Free energy of the Ising antiferromagnet in a field on the stacked trellis lattice

The infinite stacked trellis lattice has sites A and B in each cell (x,y,z). The bonds are A–A(1,0,0), A–A(0,0,1), A–B, A–B(−1,0,0), A–B(0,−1,0), B–B(1,0,0), B–B(0,0,1) and their translates, where a bare letter means cell 0. Each site has a spin + or −, and δᵢⱼ is 1 for equal spins and 0 otherwise, while uᵢ is 1 for + and 0 for −. The Boltzmann weight has a factor (2/3)^δᵢⱼ for each bond and 5^uᵢ for each site. Up to a shift of the energy's zero, that is H = −ΣJσᵢσⱼ − hΣσᵢ with βJ = −0.203 and βh = 0.805. Z sums these weights on a box of N sites with free boundaries. Bound p = lim (ln Z)/N, which is −βf per site.

Bounds are rounded outwards (lower ones down, upper ones up). Gaps and percentages come from the printed numbers, unless stated otherwise.

Give the states +, − independent probabilities (2/3, 1/3) on every site. By Gibbs–Bogoliubov, p is at least any state's entropy plus its mean log weight, here 0.6365 + (35/18) ln(2/3) + (2/3) ln 5, so p ≥ 0.9210.

Order the sites by z, then y, then x, then letter, and write the weight as a product of one factor W per site, which depends on that site and on a few earlier ones, its shield. Summing over the last site turns its W into a number R(shield), and so on backwards, so each site multiplies Z by between min R and max R. Moving a positive factor from some sites in one W to their translates in another leaves p unchanged, and can make R more even. Each site is numbered 0, and its shield 1, 2, … is the first k of its list, but always includes those before the semicolon, with which it interacts.
A: B(−1,0,0), A(−1,0,0), B(0,−1,0), A(0,0,−1); B(1,−1,0), A(1,0,−1), B(0,0,−1), B(1,0,−1), B(2,−1,0), A(2,0,−1), A(0,1,−1), B(2,0,−1)
B: A, B(−1,0,0), B(0,0,−1); B(1,0,−1), B(1,−1,0), A(1,0,−1), A(0,1,−1), B(2,−1,0), A(2,0,−1), A(1,1,−1), B(2,0,−1), B(0,1,−1)

With nothing moved, only the sites that interact with site 0 matter.
A: W = (2/3)^(δ₀₁ + δ₀₂ + δ₀₃ + δ₀₄) · 5^u₀, so R(++++) = 80/81 + 1 = 161/81, R(+++−) = R(++−+) = R(+−++) = R(−+++) = 40/27 + 2/3 = 58/27, R(+−−−) = R(−+−−) = R(−−+−) = R(−−−+) = 10/3 + 8/27 = 98/27, R(−−−−) = 5 + 16/81 = 421/81, and otherwise R = 8/3.
B: W = (2/3)^(δ₀₁ + δ₀₂ + δ₀₃) · 5^u₀, so R(+++) = 40/27 + 1 = 67/27, R(++−) = R(+−+) = R(−++) = 20/9 + 2/3 = 26/9, R(+−−) = R(−+−) = R(−−+) = 10/3 + 4/9 = 34/9, R(−−−) = 5 + 8/27 = 143/27.
Hence 161/81 × 67/27 ≤ e^(2p) ≤ 421/81 × 143/27, and 0.797 ≤ p ≤ 1.658.

At k = 3, move factors from 2 of A to 0 of A; 4 of A to 0 of A; 3 of A to 0 of B; 1 of B to 0 of A; 2 of B to 0 of B and 3 of B to 0 of B.
A: W = (2/3)^(δ₀₁ + δ₀₂ + δ₀₃ + δ₀₄) · 5^u₀ · (4/5)^(2u₀ − u₂ − u₃ − u₄) · (5/6)^u₀, so R(++++) = 1.029 + 1.953 = 2.982, R(+++−) = R(++−+) = R(+−++) = 2.276, R(++−−) = R(+−+−) = R(+−−+) = 1.481 + 0.556 = 2.037, R(+−−−) = 2.074, R(−+++) = 2.845, R(−++−) = R(−+−+) = R(−−++) = 2.546, R(−+−−) = R(−−+−) = R(−−−+) = 2.593, R(−−−−) = 2.864.
B: W = (2/3)^(δ₀₁ + δ₀₂ + δ₀₃) · 5^u₀ · (4/5)^u₀ · (6/5)^(−2u₀ + u₁ + u₂ + u₃), so R(+++) = 1.422 + 1.728 = 3.150, R(++−) = R(+−+) = R(−++) = 1.778 + 0.960 = 2.738, R(+−−) = R(−+−) = R(−−+) = 2.2222 + 0.5333 ≈ 2.756, R(−−−) = 2.778 + 0.296 = 3.074.
Hence, rounding outwards, 2.037 × 2.737 ≤ e^(2p) ≤ 2.982 × 3.151, and 0.859 ≤ p ≤ 1.121.

Next, arbitrary moved factors are optimized for each side separately, the lower one by a local search. The upper bound is then the Markov entropy decomposition, which replaces the entropy per site by that of a site given its shield. Gaps are relative to Δ = p − 0.7883, the gain over uniformly random states, which is 0.187 at the midpoint of the best bounds.
k | shield states | p ≥ | p ≤ | gap/Δ | time
3 | 24 | 0.934 | 1.027 | 50% | 0.2 s
4 | 32 | 0.940 | 1.023 | 44% | 0.2 s
5 | 64 | 0.942 | 1.010 | 36% | 0.2 s
6 | 128 | 0.951 | 1.007 | 30% | 0.3 s
8 | 512 | 0.964 | 0.987 | 12% | 0.7 s
10 | 2,048 | 0.967 | 0.984 | 9.1% | 3 s
12 | 8,192 | 0.969 | 0.981 | 6.4% | 28 s

The Bethe approximation, 0.9778, is not excluded by the bounds. At k = 8, the upper bound is 1.658 with nothing moved, 1.106 with one-site factors, 0.993 with pairs, 0.988 with triples and 0.987 with four-site factors, as with all factors. Leaving one site that doesn't interact with site 0 out of a k = 8 shield raises the unrounded upper bound by these shares of Δ: for A, B(1,−1,0) 4.7%, A(1,0,−1) 3.7%, B(0,0,−1) 3.5%, B(1,0,−1) 0.20%; for B, B(1,0,−1) 4.4%, B(1,−1,0) 4.2%, A(1,0,−1) 3.3%, A(0,1,−1) 4.5%, B(2,−1,0) 0.30%.

The local distribution that attains the k = 12 upper bound has, uncertified, ⟨δᵢⱼ⟩ = 0.451 and ⟨uᵢ⟩ = 0.644, against 0.556 and 0.667 in the product state. With the weight 5^(uᵢ) changed to w^(uᵢ), w = 15/4 gives p ≤ 0.800 and w = 20/3 gives p ≤ 1.171. As p is convex in ln w, with slope ⟨uᵢ⟩, chords to p ≥ 0.969 prove 0.58 ≤ ⟨uᵢ⟩ ≤ 0.71, averaged over sites.